Ground-state conditions that use the Hamiltonian: 6 electrons in 7 orbitals of the benzenium ion with its C3–H9 bond stretched to 1.25 Å

The benzenium ion (C₆H₇⁺, SMILES C1=C[CH+]C=CC1, with its heavy atoms numbered from the left), with its C3–H9 bond stretched from 1.08 to 1.25 Å. Bond lengths in Å: C1–C2, C4–C5 1.37; C2–C3, C3–C4 1.40. We keep 6 electrons in 7 atom-centred combinations of RHF/6-31G orbitals, and freeze the other 36. They are 1 = sp(C4→C5), 2 = sp(C5→C4), 3 = p(C1), 4 = p(C2), 5 = p(C3), 6 = p(C4), 7 = p(C5).

H = Σ h_pq E_pq + ½ Σ (pq|rs)(E_pq E_rs − δ_qr E_ps), where E_pq = a_p†a_q + b_p†b_q, and a and b annihilate up and down electrons. Our bounds are for this finite model, defined by these rounded integrals, with h_pq = h_qp, (pq|rs) = (qp|rs) = (rs|pq) and all others zero. All energies are in millihartree.
h11 = −2558, h22 = −2473, h33 = −1557, h44 = −1713, h55 = −1856, h66 = −2301, h77 = −2144, h12 = −625, h34 = −144, h35 = 1, h36 = −20, h37 = 39, h45 = −126, h46 = 7, h47 = −20, h56 = −110, h57 = −1, h67 = −127
(11|11) = 842, (11|22) = 543, (11|33) = 190, (11|44) = 205, (11|55) = 309, (11|66) = 630, (11|77) = 398, (22|22) = 842, (22|33) = 207, (22|44) = 190, (22|55) = 235, (22|66) = 402, (22|77) = 625, (33|33) = 614, (33|44) = 325, (33|55) = 206, (33|66) = 178, (33|77) = 209, (44|44) = 626, (44|55) = 322, (44|66) = 202, (44|77) = 178, (55|55) = 634, (55|66) = 322, (55|77) = 206, (66|66) = 626, (66|77) = 325, (77|77) = 614
(12|12) = 15, (15|15) = 1, (16|16) = 74, (17|17) = 3, (26|26) = 3, (27|27) = 75, (34|34) = 5, (37|37) = 1, (45|45) = 4, (56|56) = 4, (67|67) = 5
(11|12) = 21, (11|35) = 1, (11|36) = 3, (11|45) = −3, (11|46) = 2, (11|47) = 1, (11|56) = −16, (11|57) = 2, (11|67) = −5, (22|12) = 22, (22|34) = −1, (22|35) = −1, (22|37) = 1, (22|46) = 2, (22|47) = 2, (22|56) = −6, (22|67) = −6, (33|12) = 2, (33|34) = −11, (33|36) = 1, (33|45) = −2, (33|46) = 1, (33|56) = 1, (33|57) = −1, (33|67) = −2, (44|12) = 2, (44|34) = −10, (44|35) = 2, (44|36) = 1, (44|37) = −1, (44|45) = −10, (44|46) = 1, (44|47) = 3, (44|56) = −4, (44|57) = 1, (55|12) = −2, (55|34) = −3, (55|35) = 4, (55|36) = 1, (55|45) = −11, (55|47) = 1, (55|56) = −11, (55|57) = 4, (55|67) = −3, (66|12) = 1, (66|35) = 1, (66|36) = 3, (66|37) = −1, (66|45) = −4, (66|46) = 1, (66|47) = 1, (66|56) = −10, (66|57) = 2, (66|67) = −10, (77|12) = 2, (77|34) = −2, (77|35) = −1, (77|45) = 1, (77|46) = 1, (77|47) = 1, (77|56) = −2, (77|67) = −11
(12|67) = 6, (14|16) = 1, (15|16) = −6, (15|27) = −1, (16|17) = 7, (16|26) = 5, (16|27) = 23, (17|26) = 3, (17|27) = 5, (26|27) = 6, (34|45) = 1, (56|67) = 1

We want to raise a lower bound on the energy E of the lowest singlet by using that it is an eigenstate, and not just any state. The variational 2-RDM (two-electron reduced density matrix) lower bound, or bootstrap, is a semidefinite program. Its unknowns are the one- and two-body moments (expectation values), and it minimizes ⟨H⟩ under conditions that the true state meets. The moments that it finds, the minimizer, need not be those of any state. They can be taken real, and averaged over spin rotations and the changes of orbitals' signs that leave H unchanged. They obey the sum rules ⟨N⟩ = 6, ⟨E_pq N⟩ = 6⟨E_pq⟩ and ⟨S²⟩ = 0, with ⟨b_p†a_q S₊⟩ = 0 since S₊ = Σ a_p†b_p annihilates a singlet. The usual conditions are ⟨O†O⟩ ≥ 0 for every O that removes two electrons (the P condition), adds two (Q) or moves one (G), and each splits into a singlet and a triplet block by the spin of O. We first tried the removal, attachment and spin-flip conditions below on top of P, Q and G, with thresholds just under the exact ones, but together they closed only 2% of the gap. So, to give them more to do, we start with P and Q alone. At each step we try further conditions, going on to larger ones, up to a limit, if none gains much. We shortlist them by their results, and from that list keep the cheapest that gains at least half as much as the best.

For orbital 1, say, α1 = a1†a1, β1 = b1†b1, α1′ = 1 − α1, n1 = E11, m1 = 2 − n1, q1 = n1 − 1, S1 is its spin, and s1 projects on single occupation. A configuration lists the number of electrons in each orbital. The upper bound comes from a trial state, here the lowest singlet eigenvector, at −9726.208. Its main configurations, with their weights rounded down, are 1111011 8.0%, 1101111 6.0%, 1111110 5.6%, 1102011 4.8%, 1111020 4.7%, 1110111 3.8%. Numbers are computed in floating point unless they are called proved. Proved bounds are rounded outwards. Unproved energies and gains can be off by 1 in their last digit, as we round them so that they add up. Working uses the printed numbers, an expectation value given without working uses the unrounded moments, and a 0 may be a small number rounded.

If O takes the state into sectors whose energies are all at least E + Δ, then ⟨O†[H, O]⟩ ≥ Δ⟨O†O⟩. With O a combination of single annihilators (removal) or creators (attachment), this is a matrix condition on the two-body moments, as in the extended Koopmans theorem. For spin flips, O is a combination of the a_p†b_q, and we add the same inequality for O†, which cancels the three-body terms.

We need proved thresholds Δ. The trial state proves E ≤ −9726.208, and P, Q and G prove these bounds on the neighbouring sectors, all rounded outwards.
Removing an electron gives a doublet, at least −9165.765. So removal energies are at least −9165.765 − (−9726.208) ≥ 560.
Adding an electron gives a doublet, at least −9884.806. So attachment energies are at least −9884.806 − (−9726.208) ≥ −159.
Flipping a spin gives a triplet, at least −9623.399. So spin-flip energies are at least −9623.399 − (−9726.208) ≥ 102.

Step 1. P and Q give −9895.807, which leaves a gap of 169.599. We show a few of the moments, rounded, in units of 10⁻³. We mostly pick ones that differ a lot from the trial state's, or that a test below depends on.
moment | meaning | trial state | minimizer
s1 | sp(C4→C5) singly occupied | 554 | 736
s2 | sp(C5→C4) singly occupied | 554 | 736
q2q7 | excess electrons in sp(C5→C4) times excess electrons in p(C5) | −64 | −467
q3q6 | excess electrons in p(C1) times excess electrons in p(C4) | −11 | 1017
q5q7 | excess electrons in p(C3) times excess electrons in p(C5) | 90 | 1232
E43 | an electron from p(C1) to p(C2) | 750 | 364
E63 | an electron from p(C1) to p(C4) | −182 | −22
Against the trial state, the minimizer changes the terms of H that move no electrons by −789.12. Among the others, it saves most on moving an electron from p(C1) to p(C4) (−4.00), then two electrons from sp(C4→C5) and p(C4) to sp(C5→C4) and p(C5) (−3.49), then an electron from p(C2) to p(C5) (−2.92).

The largest Δ at which each condition holds in the trial state is 583 for removal, −103 for attachment and 154 for spin flips, and in the minimizer 529, 21 and 3. That leaves out the eigenvectors of the right-hand side's matrix with eigenvalues under 0.0001.

At each step we search separately for broken removal, attachment and spin-flip inequalities, and reserve up to two numbered tests for them in this step, and up to one in each later step, even if other kinds of test promise more. To find the other numbered tests, we scan thousands of simple inequalities at the minimizer, and pick a few that it breaks, favouring short ones with a large estimated gain.

(1) This tests the energy of flipping a spin in sp(C4→C5) and sp(C5→C4), with O = a1†b1 + a2†b2. We write out the commutator's largest terms, with the moments as plain numbers, and add the others last.
⟨[O†, [H, O]]⟩ = ⟨−(184/3) E72E16 − (92/3) E12E76 − (40/3) E21 − (52/3) E76 − (56/3) E16E71 − (40/3) E61E26 − 16 E26E72 + …⟩ = −(184/3)(−0.3857) − (92/3)(0.7583) − (40/3)(0.7431) − (52/3)(0.4633) − (56/3)(−0.2365) − (40/3)(−0.2935) − 16(−0.2156) + 6.53 ≈ 0.77
⟨O†O + OO†⟩ = ⟨s1 + s2 + (8/3) S1·S2⟩ = 0.4251
With Δ = 102, ⟨[O†, [H, O]]⟩ − Δ⟨O†O + OO†⟩ = 0.77 − 102(0.4251) ≈ −42.59, which is impossible. The trial state gives 3.97.

(2) This tests the energy of removing an electron from p(C1), p(C2) and p(C3), with O = 2 b3 − 2 b4 + b5.
⟨O†[H, O]⟩ = ⟨−2559.25 + 1282 s4 + 1250 s3 − 1314.5 q3q4 − 1988 E43m3 − 1837.5 q3 − 818 q4q5 + …⟩ = −2559.25 + 1282(0.7809) + 1250(0.7386) − 1314.5(−0.5106) − 1988(0.2978) − 1837.5(−0.2338) − 818(−0.4602) + 771.15 ≈ 1021.47
⟨O†O⟩ = ⟨9/2 + 2 q3 + 2 q4 + ½ q5 − 4 E43 + 2 E53 − 2 E54⟩ = 1.9025
With Δ = 560, ⟨O†[H, O]⟩ − Δ⟨O†O⟩ = 1021.47 − 560(1.9025) = −43.93, which is impossible. The trial state gives 62.83. Mixing in 43.93/106.76 ≈ 41% of the trial state would repair it, so alone it can close at most that much of the gap.

(3) X = −q2 − q7, or 2 less the electrons in sp(C5→C4) and p(C5), takes integer values, so X² ≥ X.
⟨X⟩ = ⟨−q2 − q7⟩ = −0 − (−288) = 288
⟨X²⟩ = ⟨2 − s2 − s7 + 2 q2q7⟩ = 2000 − 736 − 686 + 2(−467) = −356
⟨½X(X − 1)⟩ = ½(−356) − ½(288) = −322, which is impossible. The trial state gives 229. So alone it can close at most 322/551 ≈ 58% of the gap.

Erdahl's T1 condition is ⟨O†O + OO†⟩ ≥ 0 for any sum O of products of three annihilators. The three-body terms cancel. Braces limit O to some orbitals. We can ask that a few orbitals have a positive reduced density matrix, with only the electron numbers and spins that the other orbitals can complete. Its higher moments are new unknowns, shared with any other condition on those orbitals.
A condition's cost is its number of Lagrange multipliers: one for an equation or inequality, and r(r + 1)/2 for each spin block with r rows, which makes 3724 for P, Q and G. Its least eigenvalue is that of its matrix at the current minimizer, in the moments' units, with a row for each distinct product of operators. Its gain is the rise in the bound when we add it and solve again. A density matrix has a row for each allowed state. Higher moments are chosen to make the least eigenvalue as large as possible, even where kept conditions share them.
To search for good orbitals for a type of condition, we estimate the gains of many choices, solve with up to three of the most promising, and list the best. Other candidates may just take the orbitals of a numbered test. In all we solve with 14 conditions, and list 10.
condition | cost | least eigenvalue | gain
(1) alone | 1 | – | 18.133
(2) alone | 1 | – | 1.164
(3) alone | 1 | – | 29.316
removal energies ≥ 560 | 28 | – | 2.098
attachment energies ≥ −159 | 28 | – | 0.000
density matrix of {1,5,6} | 105 | −26 | 48.039
T1 on {1,2,6,7} | 220 | −165 | 81.913
triplet G | 1225 | −245 | 34.112
spin-flip energies ≥ 102 | 1225 | – | 20.091
singlet G | 1225 | −901 | 154.342
We keep T1 on {1,2,6,7}, and the gap falls to 87.686.

Step 2.
moment | meaning | trial state | minimizer
q1q3 | excess electrons in sp(C4→C5) times excess electrons in p(C1) | 4 | 195
q1q5 | excess electrons in sp(C4→C5) times excess electrons in p(C3) | 4 | −208
q1q6 | excess electrons in sp(C4→C5) times excess electrons in p(C4) | −59 | −167
q5q6 | excess electrons in p(C3) times excess electrons in p(C4) | −149 | −272
E73 | an electron from p(C1) to p(C5) | −304 | −374

(4) An odd number of electrons in p(C3), p(C4) and p(C5) leaves a net spin. With Y = 2 q1 + q5 + q6 − q7 and T = S5 + S6 + S7, Y + 2Tz is odd, so its square is at least 1, and averaging over rotations gives 3Y² + 4T² ≥ 3.
⟨Y²⟩ = ⟨7 − 4 s1 − s5 − s6 − s7 + 4 q1q5 + 4 q1q6 − 4 q1q7 + 2 q5q6 − 2 q5q7 − 2 q6q7⟩ = 7000 − 4(601) − 635 − 635 − 592 + 4(−208) + 4(−167) − 4(166) + 2(−272) − 2(227) − 2(−222) = 16
⟨T²⟩ = ⟨¾ s5 + ¾ s6 + ¾ s7 + 2 S5·S6 + 2 S5·S7 + 2 S6·S7⟩ = ¾(635) + ¾(635) + ¾(592) + 2(−185) + 2(−27) + 2(−317) = 338.5
⟨3Y² + 4T² − 3⟩ = 3(16) + 4(338.5) − 3000 = −1598, which is impossible. The trial state gives 6031. So alone it can close at most 1598/7629 ≈ 21% of the gap.

(5) This tests the amplitude for moving two electrons from sp(C4→C5) and p(C4) to sp(C5→C4) and p(C5) with the T1 operators u = a1a5a6, v = a2a5a6 and w = a2a5a7, writing (u,v) for ⟨u†v + vu†⟩.
(u,u) = ⟨α1α5α6 + α1′α5′α6′⟩ = ⟨¼ + ¼ q1q5 + ¼ q1q6 + ¼ q5q6 + ⅓ S1·S5 + ⅓ S1·S6 + ⅓ S5·S6⟩ = 250 + ¼(−208) + ¼(−167) + ¼(−272) + ⅓(−20) + ⅓(18) + ⅓(−185) ≈ 25.9
(v,v) = ⟨α2α5α6 + α2′α5′α6′⟩ = ⟨¼ + ¼ q2q5 + ¼ q2q6 + ¼ q5q6 + ⅓ S2·S5 + ⅓ S2·S6 + ⅓ S5·S6⟩ = 250 + ¼(186) + ¼(165) + ¼(−272) + ⅓(26) + ⅓(−22) + ⅓(−185) ≈ 209
(w,w) = ⟨α2α5α7 + α2′α5′α7′⟩ = ⟨¼ + ¼ q2q5 + ¼ q2q7 + ¼ q5q7 + ⅓ S2·S5 + ⅓ S2·S7 + ⅓ S5·S7⟩ = 250 + ¼(186) + ¼(−164) + ¼(227) + ⅓(26) + ⅓(14) + ⅓(−27) ≈ 317
(u,v) = ⟨−a2†a1 + a2†a1α5 + a2†a1α6⟩ = ⟨−⅙ E21 + ⅙ E21q5 + ⅙ E21q6 − ⅙ E51E25 − ⅙ E61E26⟩ = −⅙(958) + ⅙(−283) + ⅙(−51) − ⅙(−332) − ⅙(−454) ≈ −84
(u,w) = ⟨a2†a7†a6a1⟩ = ⟨⅙ E21E76 − ⅙ E71E26⟩ = ⅙(534) − ⅙(−281) ≈ 136
(v,w) = ⟨−a7†a6 + a7†a6α2 + a7†a6α5⟩ = ⟨−⅙ E76 + ⅙ E76q2 + ⅙ E76q5 − ⅙ E26E72 − ⅙ E56E75⟩ = −⅙(719) + ⅙(−18) + ⅙(−261) − ⅙(−355) − ⅙(−2) ≈ −107
For O = 3u + v − w, (O,O) = 9(25.9) + 209 + 317 + 6(−84) − 6(136) − 2(−107) ≈ −347, which is impossible. The trial state gives 482. So alone it can close at most 347/829 ≈ 42% of the gap.

Three sets in braces give the orbitals for each of O's three factors. The stability condition is ⟨[O†, [H, O]]⟩ ≥ 0 for every combination O of the E_pq, which keeps N and S and so can't lower the energy.
We solve with 14 conditions, and list 10.
condition | cost | least eigenvalue | gain
(5) alone | 1 | – | 4.688
(4) alone | 1 | – | 2.065
removal energies ≥ 560 | 28 | – | 0.000
attachment energies ≥ −159 | 28 | – | 0.000
density matrix of {3,5,6} | 105 | −6.6 | 21.437
T1 on {3,5}{4,5}{3,4,6} | 130 | −86 | 15.669
stability condition | 1225 | – | 0.000
triplet G | 1225 | −64 | 16.451
spin-flip energies ≥ 102 | 1225 | – | 0.826
singlet G | 1225 | −393 | 75.394
The last addition has cut the gain of spin-flip energies ≥ 102 from 20.091 to 0.826. We keep singlet G, and the gap falls to 12.292.

Step 3. The unit is now 10⁻⁴.
moment | meaning | trial state | minimizer
S1·S2 | spin correlation of sp(C4→C5) and sp(C5→C4) | −4141 | −4215
S2·S5 | spin correlation of sp(C5→C4) and p(C3) | 28 | 108
S4·S6 | spin correlation of p(C2) and p(C4) | 190 | 351
S5·S6 | spin correlation of p(C3) and p(C4) | −1435 | −1757
E65 | an electron from p(C3) to p(C4) | 5391 | 5425

(6) This tests the spins and occupations of sp(C4→C5), sp(C5→C4) and p(C3) with the T1 operators u = a1a2b5, v = a1a2b6, w = a1b2a5 and x = b1a2a5.
(u,u) = ⟨α1α2β5 + α1′α2′β5′⟩ = ⟨¼ + ¼ q1q2 + ¼ q1q5 + ¼ q2q5 + ⅓ S1·S2 − ⅓ S1·S5 − ⅓ S2·S5⟩ = −16, which is already impossible
(v,v) = ⟨α1α2β6 + α1′α2′β6′⟩ = ⟨¼ + ¼ q1q2 + ¼ q1q6 + ¼ q2q6 + ⅓ S1·S2 − ⅓ S1·S6 − ⅓ S2·S6⟩ = 17
(w,w) = ⟨α1β2α5 + α1′β2′α5′⟩ = ⟨¼ + ¼ q1q2 + ¼ q1q5 + ¼ q2q5 − ⅓ S1·S2 + ⅓ S1·S5 − ⅓ S2·S5⟩ = 2751
(x,x) = ⟨β1α2α5 + β1′α2′α5′⟩ = ⟨¼ + ¼ q1q2 + ¼ q1q5 + ¼ q2q5 − ⅓ S1·S2 − ⅓ S1·S5 + ⅓ S2·S5⟩ = 2866
(u,v) = ⟨−b6†b5 + b6†b5α1 + b6†b5α2⟩ = ⟨⅙ E65 + ⅓ E65q1 + ⅓ E65q2 + ⅙ E15E61 + ⅙ E25E62⟩ = 21
(u,w) = ⟨−a2†b5†b2a5⟩ = ⟨⅔ S2·S5⟩ = 72
(u,x) = ⟨−a1†b5†b1a5⟩ = ⟨⅔ S1·S5⟩ = −44
(v,w) = ⟨−a2†b6†b2a5⟩ = ⟨−⅙ E65 − ⅙ E65q2 − ⅓ E25E62⟩ = −28
(v,x) = ⟨−a1†b6†b1a5⟩ = ⟨−⅙ E65 − ⅙ E65q1 − ⅓ E15E61⟩ = 20
(w,x) = ⟨−a1†b2†b1a2⟩ = ⟨⅔ S1·S2⟩ = −2810
For O = 3u − v − w − x, (O,O) = 9(−16) + 17 + 2751 + 2866 − 6(21) − 6(72) − 6(−44) + 2(−28) + 2(20) + 2(−2810) = −440, which is impossible. The trial state gives 74. So alone it can close at most 440/514 ≈ 86% of the gap.

(7) An odd number of electrons in p(C3) leaves a net spin. With Y = q5 and T = 2 S1 + 2 S2 − S5, Y + 2Tz is odd, so 3Y² + 4T² ≥ 3.
⟨Y²⟩ = ⟨1 − s5⟩ = 10000 − 5627 = 4373
⟨T²⟩ = ⟨3 s1 + 3 s2 + ¾ s5 + 8 S1·S2 − 4 S1·S5 − 4 S2·S5⟩ = 3(5610) + 3(5614) + ¾(5627) + 8(−4215) − 4(−66) − 4(108) ≈ 4004
⟨3Y² + 4T² − 3⟩ = 3(4373) + 4(4004) − 30000 = −865, which is impossible. The trial state gives 395.

We solve with 14 conditions, and list 10.
condition | cost | least eigenvalue | gain
(6) alone | 1 | – | 0.340
(6) with any coefficients | 10 | −40 | 0.375
removal energies ≥ 560 | 28 | – | 0.000
attachment energies ≥ −159 | 28 | – | 0.000
density matrix of {3,5,6} | 105 | −5.7 | 0.629
density matrix of {1,2,5} | 105 | −3.2 | 0.405
density matrix of {1,2,6} | 105 | −2.1 | 1.543
T1 on {3,7}{4,5,6}{3,4,5,6} | 423 | −171 | 4.334
spin-flip energies ≥ 102 | 1225 | – | 0.000
triplet G | 1225 | −149 | 4.331
We keep T1 on {3,7}{4,5,6}{3,4,5,6}, and the gap falls to 7.958.

Step 4.
moment | meaning | trial state | minimizer
s1 | sp(C4→C5) singly occupied | 5537 | 5605
S1·S2 | spin correlation of sp(C4→C5) and sp(C5→C4) | −4141 | −4222
S2·S6 | spin correlation of sp(C5→C4) and p(C4) | −164 | −285
S5·S6 | spin correlation of p(C3) and p(C4) | −1435 | −1643
E65 | an electron from p(C3) to p(C4) | 5391 | 5430
Against the trial state, the minimizer changes the terms of H that move no electrons by −14.13. Among the others, it saves most on moving an electron from p(C3) to p(C4) (−1.14), then an electron from p(C1) to p(C5) (−0.92), then an electron from p(C2) to p(C3) (−0.40).

(8) The spin of sp(C5→C4) can couple to sp(C4→C5) only while that holds one electron, and S1·S2 is −¾ in a singlet and ¼ in a triplet. So S1·S2 ≥ −¾ s1.
⟨¾ s1 + S1·S2⟩ = ¾(5605) + (−4222) = −18.25, which is impossible. The trial state gives 11.7.

We solve with 12 conditions, and list 8.
condition | cost | least eigenvalue | gain
density matrix of {1,2} | 15 | −3.4 | 0.247
removal energies ≥ 560 | 28 | – | 0.000
attachment energies ≥ −159 | 28 | – | 0.000
(8) for every choice of orbitals | 42 | – | 0.131
density matrix of {1,2,6} | 105 | −2.4 | 1.537
T1 on {5,7}{4,6,7}{4,6,7} | 130 | −63 | 0.818
triplet G | 1225 | −108 | 2.413
spin-flip energies ≥ 102 | 1225 | – | 0.000
We keep the density matrix of {1,2,6}, and the gap falls to 6.421.

Step 5.
moment | meaning | trial state | minimizer
S1·S2 | spin correlation of sp(C4→C5) and sp(C5→C4) | −4141 | −4166
S1·S7 | spin correlation of sp(C4→C5) and p(C5) | −158 | −276
S2·S3 | spin correlation of sp(C5→C4) and p(C1) | −11 | −111
S2·S5 | spin correlation of sp(C5→C4) and p(C3) | 28 | 86
E65 | an electron from p(C3) to p(C4) | 5391 | 5444

(9) This tests the amplitude for moving an electron from p(C3) to p(C4) with the T1 operators u = a1a2b5 and v = a1a2b6.
(u,u) = ⟨α1α2β5 + α1′α2′β5′⟩ = ⟨¼ + ¼ q1q2 + ¼ q1q5 + ¼ q2q5 + ⅓ S1·S2 − ⅓ S1·S5 − ⅓ S2·S5⟩ = −8, which is already impossible
(v,v) = ⟨α1α2β6 + α1′α2′β6′⟩ = ⟨¼ + ¼ q1q2 + ¼ q1q6 + ¼ q2q6 + ⅓ S1·S2 − ⅓ S1·S6 − ⅓ S2·S6⟩ = 10
(u,v) = ⟨−b6†b5 + b6†b5α1 + b6†b5α2⟩ = ⟨⅙ E65 + ⅓ E65q1 + ⅓ E65q2 + ⅙ E15E61 + ⅙ E25E62⟩ = 12
For O = 2u − v, (O,O) = 4(−8) + 10 − 4(12) = −70, which is impossible. The trial state gives 31.

T2 is like T1, but for products of a creator followed by two annihilators. T2′ extends T2 by letting each of its two squares add its own single annihilators, on any of the same orbitals, to O.
We solve with 21 conditions, and list 12.
condition | cost | least eigenvalue | gain
(9) with any coefficients | 3 | −14 | 0.061
T1 on {1}{2}{5,6} | 13 | −32 | 0.118
attachment energies ≥ −159 | 28 | – | 0.000
removal energies ≥ 560 | 28 | – | 0.000
density matrix of {4,5,6} | 105 | −2.0 | 0.500
T1 on {5,7}{4,5,6}{4,6,7} | 181 | −65 | 0.762
T1 on {4,5,6}{3,5,6,7}{4,5,6,7} | 685 | −94 | 2.049
T1 on {3,4,5,6,7} | 875 | −96 | 2.537
density matrix of {3,4,5,6} | 902 | −2.0 | 3.188
T2′ on {4,5,6,7}†{5,6,7}{5,6,7} | 1068 | −58 | 0.819
spin-flip energies ≥ 102 | 1225 | – | 0.000
triplet G | 1225 | −83 | 1.247
We keep T1 on {4,5,6}{3,5,6,7}{4,5,6,7}, and the gap falls to 4.372.

How much does the threshold matter? The least spin-flip energy, from the sectors' lowest eigenvalues, is 152.1. We impose the spin-flip condition with several thresholds, valid or not.
Δ | bound at the start | with our other additions
52 | −9879.543 | −9730.580
102 | −9875.716 | −9730.580
159 | −9864.352 | −9730.294
204 | −9817.136 | over 100 above the trial state
254 | over 100 above the trial state | over 100 above the trial state
From Δ = 204 on, a result lies above the trial state's −9726.208. So a threshold that is only guessed can give a false bound.

Our five additions cost 2658. Leaving out each addition in turn would lose 1.026, 37.099, 0.853, 1.498 and 2.049. For comparison, P, Q and G leave 8.718 alone, or 0.221 with all of T2′.

For the conditions that we kept, the Lagrange multipliers write H as a constant plus terms with nonnegative expectation values (a sum-of-squares certificate, too long to print). Rounding them and the trial state, checking in exact arithmetic and rounding the result outwards proves −9730.581 ≤ E ≤ −9726.208.
Evaluating the certificate in the trial state shows where the remaining gap is, rounded so as to add up: 0.907 in P, 0.265 in Q, 0.446 in T1 on {1,2,6,7}, 1.296 in singlet G, 0.425 in T1 on {3,7}{4,5,6}{3,4,5,6}, 0.134 in the density matrix of {1,2,6} and 0.899 in T1 on {4,5,6}{3,5,6,7}{4,5,6,7}.